Slowest relaxation of a stirred mixture of 4 species

N particles react by
A + B ⇌ 2D, k = 1 forward, 4 back
A + C ⇌ B + D, k = 1 forward, 2 back
A + D ⇌ B + D, k = 2 forward, 2 back
B + C ⇌ 2C, k = 1 forward, 1 back
B + C ⇌ C + D, k = 1 forward, 2 back
B + C ⇌ 2D, k = 1 forward, 4 back
B + D ⇌ 2D, k = 1 forward, 2 back
at rates k·nn′/N, or k·n(n − 1)/N for like reactants. Bound the master equation's least nonzero decay rate Δ, over all compositions, as N → ∞.

All bounds are rounded outwards (lower ones down, upper ones up). The percentage width comes from the printed bounds.

Write dp/dt = −Hp/N. Detailed balance holds at A:B:C:D = 2:2:2:1, so H is similar to a sum of positive terms hᵢⱼ, one for each pair of particles. Two particles: H = [[1,0,0,0,0,0,0,−8], [0,1,0,0,−2,0,0,0], [0,0,2,0,−2,0,0,0], [0,0,0,3,0,−2,−2,−8], [0,−1,−2,0,5,0,0,−4], [0,0,0,−1,0,2,0,0], [0,0,0,−1,0,0,2,0], [−1,0,0,−1,−1,0,0,20]] on AB,AC,AD,BC,BD,CC,CD,DD; and H = 0 on any other pair. So a pair term has norm at most 21.099.

Upper bounds. The fractions obey a′ = −ab − ac − 2ad + 4bd + 4d², b′ = −ab + ac + 2ad − 3bc − 5bd + c² + 2cd + 10d², c′ = −ac + 2bd − c² + 4d², d′ = 2ab + ac + 3bc − bd − 2cd − 18d². Near an equilibrium, linear observables are eigenfunctions up to an error of order 1/√N, so each nonzero eigenvalue x of the linearized dynamics is at least Δ. Among the species present, its matrix is minus the Jacobian. For absent species it is instead minus the rate matrix of one such particle in that background, which counts as lost when a reaction leaves two of them. For example, by composition A:B:C:D,
1:0:0:0 has [[0,0,0,0], [0,1,0,0], [0,0,1,0], [0,0,0,2]], x(x − 1)²(x − 2) = 0, so Δ ≤ 1.
0:1:0:0 has [[1,0,0,0], [0,0,0,0], [0,0,3,0], [0,0,0,5]], x(x − 1)(x − 3)(x − 5) = 0, so Δ ≤ 1.
2:2:2:1 has [[6,−2,2,−12], [−2,13,−2,−18], [2,−2,6,−12], [−6,−9,−6,42]]/7, x(7x − 4)(7x² − 63x + 96) = 0, so Δ ≤ 4/7.

Lower bounds. H² sums products of pair terms that coincide (≥ 0), share one particle (T) or are disjoint (R ≥ 0). If T + tR ≥ κH for n particles and some fixed t, averaging over the n-subsets of N particles gives T + tR(n − 3)/(N − 3) ≥ κH(N − 2)/(n − 2). For large N the left side is at most H², so Δ ≥ κ/(n − 2).

Lower bounds on Δ as n grows. Knabe's version uses only the n-particle gap ε and the pair term's norm, and the other columns are κ/(n − 2):
n | largest matrix | gap ε of H ≥ | Knabe (ε − 21.099)/(n − 2) | t = 0 | t = 1 | t = 100 | seconds
3 | 18 | 0.8725 | none | fails (≈ −4.0) | fails (≈ −4.0) | fails (≈ −4.0) | 0.01
4 | 33 | 1.422 | none | fails (≈ −2.5) | fails (≈ −2.1) | fails (≈ −0.95) | 0.02
5 | 54 | 1.948 | none | fails (≈ −1.8) | fails (≈ −1.3) | 0.00693 | 0.04
7 | 118 | 3.072 | none | fails (≈ −1.1) | fails (≈ −0.56) | 0.508 | 0.06
10 | 284 | 4.85 | none | fails (≈ −0.59) | fails (≈ −0.031) | 0.5648 | 0.3

So 0.5648 ≤ Δ ≤ 4/7, a width of 1.2% of the upper bound. A worst state (uncertified) at n = 10, t = 100 has mean composition 31:26:30:13%, against 29:29:29:14% (100% in all before rounding) for the best equilibrium above.